Casimir bounds for spins 1 on a polyhedron of 4 triangles, 3 quadrilaterals and 3 hexagons

All 13 sites have spin s = 1. H = Σ J Sᵢ·Sⱼ over 21 bonds:
J = 1 on the path 1–2–…–13, 1–3, 1–10, 2–7, 4–13, 5–12, 6–12, 8–12, 9–12, 11–13
Bound E₀, the lowest of its 1,594,323 energies, by splitting H into solvable pieces.

Bounds are rounded outwards (lower ones down, upper ones up). Gaps, the slack and its shares come from the printed numbers.

If H is a sum of pieces, E₀ is at least the sum of their lowest eigenvalues. S(A) sums the spins on the sites A, so S(A)² = Σ s(s+1) + 2Σ Sᵢ·Sⱼ. Two such spins of sizes a and b, coupled to c (written a ⊗ b → c), have S(A)·S(B) = [c(c+1) − a(a+1) − b(b+1)]/2. Images are under the 6 symmetries generated by (2 3)(4 7)(5 6)(8 13)(9 11) and (1 3 2)(4 7 10)(5 8 11)(6 9 13).

Minimizing each bond, E₀ ≥ −21×1×(1 + 1) = −42. That would need S₁₂·S(5,6,8,9,11,13) = −6×2 = −12, below its minimum −7.

A star is a site with some of its neighbours. A linear program shares the couplings among stars:
  0.5 S₁₂·S(5,6,8,9,11,13) ≥ −0.5×1×(6 + 1) = −3.5
  0.5 S₁·S(2,3,10) ≥ −0.5×1×(3 + 1) = −2; likewise S₂·S(1,3,7) and S₃·S(1,2,4)
  0.5 S₄·S(3,5,13) ≥ −0.5×1×(3 + 1) = −2; likewise S₇·S(2,6,8) and S₁₀·S(1,9,11)
  0.5 S₅·S(4,6,12) ≥ −0.5×1×(3 + 1) = −2 [6 images]
Pairs in several pieces get their full J: 2×0.5 = 1 on 1–2, 1–10, 4–5, 5–6, 5–12 (and pairs equivalent by symmetry). So E₀ ≥ −3.5 − 3×2 − 3×2 − 6×2 = −27.5. No weights do better: ⟨Sᵢ·Sⱼ⟩ = −1 on 1–2, 1–3, 2–3, 4–5, 4–13, 6–7, 7–8, 9–10, 10–11; −2 on 1–10, 2–7, 3–4; −11/6 on 5–6, 8–9, 11–13; −7/6 on 5–12, 6–12, 8–12, 9–12, 11–12, 12–13 obeys all such inequalities at this energy. But it makes S(5,6,12)² = 6 + 2×(−11/6 − 2×7/6) = −7/3, below its minimum 0.

Adding triangles:
  S₄·S(3,5,13) ≥ −1×(3 + 1) = −4; likewise S₇·S(2,6,8) and S₁₀·S(1,9,11)
  0.5 S(1,2,3)² ≥ 0
  0.5 S(5,6,12)² ≥ 0; likewise S(8,9,12)² and S(11,12,13)²
Subtract the squares' s(s+1) terms, 6×2 = 12. So E₀ ≥ −3×4 − 12 = −24. Bicliques such as S(4,12)·S(5,13) gain nothing.

S(A)², S(B)² and S(A)·S(B) commute, so mixed pieces are solvable too, bonded or not:
  0.396 S₁₂·S(5,6,8,9,11,13) + 0.042 S(5,6,8,9,11,13)² is least at 1 ⊗ 4 → 3: 0.396×(−5) + 0.042×20 = −1.14
  −0.042 S(5,6)·S(2,7,8,9) + 0.007 S(5,6)² + 0.021 S(2,7,8,9)² is least at 2 ⊗ 2 → 4: −0.042×4 + 0.007×6 + 0.021×6 = 0 [6 images]
  −0.03 S(4,7)·S(1,2,3) + 0.098 S(1,2,3)² is least at 2 ⊗ 0 → 2: −0.03×0 + 0.098×0 = 0 [3 images]
  −0.1 S(4,7)·S(5,6,12) + 0.102 S(5,6,12)² is least at 2 ⊗ 0 → 2: −0.1×0 + 0.102×0 = 0 [3 images]
  0.176 S₁·S(2,3,10) + 0.03 S(2,3,10)² is least at 1 ⊗ 2 → 1: 0.176×(−3) + 0.03×6 = −0.348 [3 images]
  0.8 S₄·S(3,5,13) ≥ −0.8×1×(3 + 1) = −3.2; likewise S₇·S(2,6,8) and S₁₀·S(1,9,11)
  0.3 S₅·S(4,6,12) + 0.05 S(4,6,12)² is least at 1 ⊗ 3 → 2: 0.3×(−4) + 0.05×12 = −0.6 [6 images]
Pairs in several pieces get their full J: 3×0.196 + 2×0.176 + 0.06 = 1 on 1–2; 0.06 − 2×0.03 = 0 on 1–4; 0.042 − 0.042 = 0 on 1–8, 1–9; 0.8 + 0.176 + 2×0.042 − 2×0.03 = 1 on 1–10; 0.8 + 0.3 + 0.042 − 0.042 − 0.1 = 1 on 4–5; 0.1 + 0.042 − 0.042 − 0.1 = 0 on 4–6; 2×0.1 − 2×0.1 = 0 on 4–12; 2×0.3 + 0.204 + 0.084 + 2×0.042 + 2×0.014 = 1 on 5–6; 0.084 − 2×0.042 = 0 on 5–8, 5–9, 5–13; 0.396 + 0.3 + 0.204 + 0.1 = 1 on 5–12 (and pairs equivalent by symmetry). Subtract the squares' s(s+1) terms, 3.81×2 = 7.62. So E₀ ≥ −1.14 − 3×0.348 − 3×3.2 − 6×0.6 − 7.62 = −23.004.

Any state's mean energy bounds E₀ from above. A collinear state with 2, 4, 6, 8, 10, 12 down frustrates 1–3, 6–12, 8–12, 11–13 and gives −17×1 + 4×1 = −13. In a coupled state Sᵢ acts as gᵢS(A) (projection theorem), with g = 1 at first. Joining A to B adds the energy K times the product S(A)·S(B), where K = Σ J gᵢgⱼ over the bonds between them:
  Align S(1,9,11) to 3: g = 1/3.
  Align S(2,6) to 2: g = 1/2.
  Align S(5,13) to 2: g = 1/2.
  S(5,13) with S₁₂, 2 ⊗ 1 → 1: product (2 − 6 − 2)/2 = −3, K = 2×1×(1/2) = 1, energy −3; g scales by (6 − 3)/2 = 3/2 and −1/2.
  S₃ with S(5,12,13), 1 ⊗ 1 → 2: product (6 − 2 − 2)/2 = 1, K = 0, energy 0; g scales by 1/2 and 1/2.
  S(3,5,12,13) with S₄, 2 ⊗ 1 → 1: product (2 − 6 − 2)/2 = −3, K = 1×(1/2) + 2×1×(3/8) = 1.25, energy −3.75; g scales by (6 − 3)/2 = 3/2 and −1/2.
  S(2,6) with S(3,4,5,12,13), 2 ⊗ 1 → 2: product (6 − 6 − 2)/2 = −1, K = 1×(1/2)×(3/4) + 1×(1/2)×(9/16) + 1×(−3/8)×(1/2) = 15/32, energy −15/32; g scales by (6 − 1)/6 = 5/6 and 1/6.
  S(1,9,11) with S₁₀, 3 ⊗ 1 → 2: product (6 − 12 − 2)/2 = −4, K = 3×1×(1/3) = 1, energy −4; g scales by (12 − 4)/6 = 4/3 and −1/3.
  S(1,9,10,11) with S₇, 2 ⊗ 1 → 3: product (12 − 6 − 2)/2 = 2, K = 0, energy 0; g scales by (6 + 2)/12 = 2/3 and 1/3.
  S(1,7,9,10,11) with S(2…6,12,13), 3 ⊗ 2 → 1: product (2 − 12 − 6)/2 = −8, K = 1×(8/27)×(5/12) + 1×(1/8)×(8/27) + 2×1×(1/3)×(5/12) + 2×1×(−1/16)×(8/27) + 1×(3/32)×(8/27) = 139/324, energy −278/81; g scales by (12 − 8)/2 = 2 and −1.
  S(1…7,9…13) with S₈, 1 ⊗ 1 → 0: product (0 − 2 − 2)/2 = −2, K = 1×(2/3) + 1×(16/27) + 1×(1/16) = 571/432, energy −571/216.
So E₀ ≤ −3 − 3.75 − 15/32 − 4 − 278/81 − 571/216 < −17.294, with S = 0.

method | certified E₀ | relative gap to −19.418
21 bonds | ≥ −42.000 | 116%
+ 105 stars | ≥ −27.500 | 42%
+ 4 triangles | ≥ −24.000 | 24%
+ 3 bicliques | ≥ −24.000 | 24%
25 pieces as above | ≥ −23.004 | 18%
best mixed pieces found on pairs, ≤ 6 connected sites, stars or bicliques (<0.1 s) | ≥ −22.865 | 18%
SDP, ⟨O†O⟩ ≥ 0 for O linear in the spins (17 moments, <0.1 s) | ≥ −28.722 | 48%
SDP, O quadratic (566 moments, 0.5 s) | ≥ −20.471 | 5.4%
collinear | ≤ −13.000 | 33%
coupled | ≤ −17.294 | 11%
matrix-product state (80 multiplets kept, S = 0, 2 s) | ≤ −19.418 | 0

Uncertified ⟨Sᵢ·Sⱼ⟩, averaged over images, in the matrix-product state (coupled state in brackets): −0.755 (−0.553) on 1–2, −1.192 (−1.315) on 1–10, −1.233 (−1.227) on 4–5, −1.082 (−0.563) on 5–6, −0.488 (−0.440) on 5–12. The last split's slack, −19.418 + 23.004 = 3.586, divides among its pieces by how far their means in that state (from unrounded correlations) exceed their minima:
piece | mean | minimum | share with images
0.8 S₄·S(3,5,13) | −2.927 | −3.2 | 23%
−0.1 S(4,7)·S(5,6,12) + 0.102 S(5,6,12)² | 0.27 | 0 | 23%
0.3 S₅·S(4,6,12) + 0.05 S(4,6,12)² | −0.506 | −0.6 | 16%
−0.03 S(4,7)·S(1,2,3) + 0.098 S(1,2,3)² | 0.167 | 0 | 14%
−0.042 S(5,6)·S(2,7,8,9) + 0.007 S(5,6)² + 0.021 S(2,7,8,9)² | 0.072 | 0 | 12%
0.396 S₁₂·S(5,6,8,9,11,13) + 0.042 S(5,6,8,9,11,13)² | −0.85 | −1.14 | 8%
0.176 S₁·S(2,3,10) + 0.03 S(2,3,10)² | −0.292 | −0.348 | 5%
Rounding makes the shares total 101%.